Hydrogen at the focus of a hard half spheroid

Let r₁ and r₂ be the distances from z = −0.5 and z = 0.5 on the axis. An electron is kept to r₁ + r₂ < 2 and z > 0, with ψ = 0 on the boundary and H = −½∇² − 1/r₂, in atomic units. Enclose E, the lowest level with L_z = 1, in the 3D continuum.

Bounds are rounded outwards (lower ones down, upper ones up), as are the least and greatest ratios before they are added. Gaps come from the printed numbers.

Removing the wall gives E ≥ −1/8. The ball of radius 0.5 about the nucleus fits inside, so a local-energy bound in it gives E ≤ 36.66. The ball of radius 1 contains the cavity, so a local-energy bound in it gives E ≥ 8.2231.

With ξ, η = (r₁ ± r₂) and ψ = (x + iy) f(ξ)g(η), 2r₁r₂(H − ε)ψ/ψ = α(ξ) + β(η), where
  αf = (1 − ξ²)f″ − 4ξf′ − (½εξ² + ξ)f,
  βg = (η² − 1)g″ + 4ηg′ + (½εη² − η)g.
For positive f and g that vanish at the wall, min α + min β ≥ 0 proves E ≥ ε, and max α + max β ≤ 0 proves E ≤ ε, since (H − ε)ψ/ψ then has one sign (Barta). Put ξ = 1 + t in f and η = 1 − t in g, with derivatives in t from now on. When a quotient's numerator and denominator are expanded in t^j(1 − t)^(n − j), it is a weighted mean of the ratios of their coefficients.

At ε = 16.9:
  αf = −(2t + t²)f″ − (4 + 4t)f′ − (9.45 + 17.9t + 8.45t²)f, and a finite α needs f″(1) = −(8/3)f′(1),
  f = (1 − t)(20 + 6t − 19t² + 4t³ + t⁴) = 20 − 14t − 25t² + 23t³ − 3t⁴ − t⁵,
  α = (−133 − 2.7t + 13.15t² + 67.6t³ + 39.5t⁴ − 51.7t⁵ − 8.45t⁶)/(20 + 6t − 19t² + 4t³ + t⁴),
  with ratios −133/20 ≈ −6.650, −800.7/126 ≈ −6.355, −1995.35/311 ≈ −6.416, −2566.8/388 ≈ −6.615, −1700.8/259 ≈ −6.567, −528.8/88 ≈ −6.009, −75.6/12 ≈ −6.300.
  βg = −(2t − t²)g″ − (4 − 4t)g′ + (7.45 − 15.9t + 8.45t²)g, and a finite β needs g″(1) = 0,
  g = (1 − t)(7 + 8t − 4t³ + t⁴) = 7 + t − 8t² − 4t³ + 5t⁴ − t⁵,
  β = (48.15 + 44.3t + 43.95t² − 122.2t³ + 111.05t⁴ − 49.7t⁵ + 8.45t⁶)/(7 + 8t − 4t³ + t⁴),
  with ratios 48.15/7 ≈ 6.879, 333.2/50 ≈ 6.664, 987.7/145 ≈ 6.812, 1459.6/216 ≈ 6.757, 1173.4/174 ≈ 6.744, 492/72 ≈ 6.833, 84/12 ≈ 7.000.
Since −6.65 + 6.66 > 0, E ≥ 16.9.

At ε = 19:
  αf = −(2t + t²)f″ − (4 + 4t)f′ − (10.5 + 20t + 9.5t²)f,
  f = (1 − t)(9 + 6t − 13t² + 4t³) = 9 − 3t − 19t² + 17t³ − 4t⁴,
  α = (−82.5 + 9t − 35t² + 49t³ + 43.5t⁴ − 38t⁵)/(9 + 6t − 13t² + 4t³),
  with ratios −82.5/9 ≈ −9.167, −403.5/51 ≈ −7.912, −824/101 ≈ −8.158, −827/91 ≈ −9.088, −340/38 ≈ −8.947, −54/6 ≈ −9.000.
  βg = −(2t − t²)g″ − (4 − 4t)g′ + (8.5 − 18t + 9.5t²)g,
  g = (1 − t)(4 + 5t − t² − t³) = 4 + t − 6t² + t⁴,
  β = (30 + 42.5t − 48.5t² + 29t³ + 8.5t⁴ − 9.5t⁵)/(4 + 5t − t² − t³),
  with ratios 30/4 ≈ 7.500, 192.5/25 ≈ 7.700, 421.5/59 ≈ 7.144, 438.5/66 ≈ 6.644, 241/35 ≈ 6.886, 52/7 ≈ 7.429.
Since −7.91 + 7.70 < 0, E ≤ 19.

Polynomials fitted to flatten α and β do better, and are checked exactly. Numerical solutions guide the fits and each ε. The ranges are taken at ε ≈ E, and gaps are relative to the rise 17.4 above the free level. Degree 2 gave no enclosure.
degree | range of α | range of β | lower | upper | relative gap | seconds
3 | 4.5 | 0.86 | 14 | 28 | 0.80 | 0.2
4 | 0.33 | 0.35 | 16.81 | 17.76 | 0.055 | 0.1
6 | 0.0052 | 0.0021 | 17.2922 | 17.3016 | 5.4e-4 | 0.1
8 | 3.1e-5 | 1.6e-4 | 17.29681 | 17.29706 | 1.4e-5 | 0.1
11 | 4.7e-8 | 1.1e-6 | 17.2969295 | 17.2969310 | 8.6e-8 | 0.2
15 | 5.3e-13 | 1.6e-9 | 17.2969302573 | 17.2969302595 | 1.3e-10 | 0.2
α and β approach the separation constants −6.853 and 6.853 (uncertified).

Scaling the wall and both foci together:
focus's z | lower | upper
0.35 | 36.80778 | 36.80779
0.45 | 21.65905 | 21.65906
0.5 | 17.29693 | 17.29694
0.7 | 8.31792 | 8.31793